Temple's bound by hand for the lowest Pᵉ level of charges −2, −3, +6 with masses 4, 1, ∞

Particles 1, 2 and 3 have charges −2, −3, +6 and masses 4, 1, ∞, and move in continuous space. With ħ = 1,
H = p₁²/8 + p₂²/2 − 12/r₁ − 18/r₂ + 6/r₁₂,
where r₁ and r₂ are measured from particle 3.
The Pᵉ sector has L = 1 and even parity. It has no s orbitals, so its continuum starts at E∞ = −72, the 2p energy of the pair (1, 3). Enclose its lowest level E₁ with a single exponential, relative to the binding energy B = E∞ − E₁.

Bounds are rounded outwards (lower ones down, upper ones up). Gaps and the final percentages come from the printed numbers.

The next level. Removing the positive term 6/r₁₂ lowers the first levels to −112.5 (2p2p), −90 (2p3p) and −82.125 (2p4p). On 2p2p and 2p3p, r₁₂ has the matrix D ≈ [0.29958, −0.093341; −0.093341, 0.70440], and by Cauchy–Schwarz 1/r₁₂ is at least the operator that is D⁻¹ on them and 0 elsewhere (Bazley's projection). Adding 6D⁻¹ to their energies gives [−91.6095, 2.7682; 2.7682, −81.1153], with eigenvalues −92.295 and −80.430. 2p4p and the higher states stay put, so, rounding down, E₂ ≥ −82.13. With no level in between, (H − E₁)(H + 82.13) ≥ 0, which is Temple's E₁ ≥ ⟨H⟩ − σ²/(−82.13 − ⟨H⟩) for a state with ⟨H⟩ < −82.13 and variance σ².

An uncorrelated function. Take φ = A exp(−24r₁ − 6r₂), with wⱼ = xⱼ + iyⱼ, A = w₁z₂ − z₁w₂ and θᵢ the angle at particle i:
Hφ/φ = −90 − 6/r₂ + 6/r₁₂.
Here ⟨1/r₂⟩ = 3 and ⟨1/r₁₂⟩ = 2.84544, so ⟨H⟩ ≈ −90.00000 − 18.00000 + 17.07264 = −90.92736, which rounds up to −90.927. Also ⟨1/r₁₂²⟩ = 46784/5625 + (131072/84375) ln(4) ≈ 10.47, ⟨1/r₂²⟩ = 12 and ⟨1/(r₂r₁₂)⟩ = 10.8096. The covariances of 1/r₂ and 1/r₁₂ are
[3.000, 2.273; 2.273, 2.373].
Weighted by the coefficients in Hφ/φ, the diagonal gives 108.00 + 85.43 and the cross terms −163.66, so σ² ≈ 29.8. Subtracting 29.8/8.797 gives −94.32 ≤ E₁ ≤ −90.927.

A correlated function. Take φ = A exp(−24r₁ − 8r₂ + 1.2r₁₂):
Hφ/φ = −104.9 − 2/r₂ + 3/r₁₂ + 7.2 cos θ₁ + 9.6 cos θ₂.
Here ⟨1/r₂⟩ ≈ 3.4386, ⟨1/r₁₂⟩ ≈ 3.1425, ⟨cos θ₁⟩ ≈ 0.31187 and ⟨cos θ₂⟩ ≈ 0.93562, so ⟨H⟩ ≈ −104.9000 − 6.8772 + 9.4275 + 2.2455 + 8.9820 = −91.1222, which rounds up to −91.122. The covariances of 1/r₂, 1/r₁₂, cos θ₁ and cos θ₂ are
[4.048, 2.743, 0.2286, −0.1328; 2.743, 2.759, −0.03332, −0.09995; 0.2286, −0.03332, 0.1808, −0.008329; −0.1328, −0.09995, −0.008329, 0.01144].
Weighted by the coefficients in Hφ/φ, the diagonal gives 16.19 + 24.83 + 9.37 + 1.05 and the cross terms −42.75, so σ² ≈ 8.69. Subtracting 8.69/8.992 gives −92.089 ≤ E₁ ≤ −91.122.

For scale, a separate calculation with 126 Hylleraas terms gives −91.23969 ≤ E₁ ≤ −91.23951, whose upper end gives B ≈ 19.2. These are several choices of exp(−αr₁ − βr₂ + γr₁₂), some tuned on a coarse grid:
choice | α, β, γ | E₁ ≤ | σ² | E₁ ≥ | gap/B
hydrogenic | 24, 9, 0 | −88.196 | 161 | −114.8 | 1.4
tuned for ⟨H⟩ at γ = 0 | 23.5, 6.5, 0 | −91.036 | 32.15 | −94.65 | 0.19
tuned for Temple at γ = 0 | 24, 6, 0 | −90.927 | 29.8 | −94.32 | 0.18
tuned for ⟨H⟩ | 24, 7, 0.65 | −91.1582 | 12.91 | −92.589 | 0.075
tuned for Temple | 24, 8, 1.2 | −91.122 | 8.69 | −92.089 | 0.050
exact cusps | 24, 9, 2.4 | −90.777 | 36.3 | −94.98 | 0.22

One more term, ψ = (1 + t f) A exp(−24r₁ − 8r₂ + 1.2r₁₂), with t chosen for the lower bound:
f | t | E₁ ≤ | σ² | E₁ ≥ | gap/B
r₁₂² | −0.26 | −91.0526 | 8.474 | −92.003 | 0.050
r₁r₂ cos θ₃ | 1.2 | −91.155 | 5.985 | −91.819 | 0.035
(r₁ − r₂)² | 0.25 | −91.158 | 7.981 | −92.043 | 0.046
r₂² | 0.57 | −91.17228 | 7.72 | −92.027 | 0.045
The table leaves out f = r₁₂, r₁r₂, r₁, r₂ and (r₁₂ − r₂), each of which removes under 3% of the lower bound's error. For f = r₁r₂ cos θ₃, in Lehmann's form, E₁ ≥ −82.13 + ‖(H + 82.13)ψ‖²/⟨ψ|H + 82.13|ψ⟩ ≈ −82.13 − (89.55 − 3.820t + 1.440t²)/(8.992 + 0.02031t − 0.02280t²), which at t = 1.2 is at least −91.819.

Measured from −91.23951, that function's upper bound is 0.44% of B higher and its lower bound 3.0% lower, against 110% without repulsion. Bazley's small matrix itself gives E₁ ≥ −92.30, which is 5.5% lower.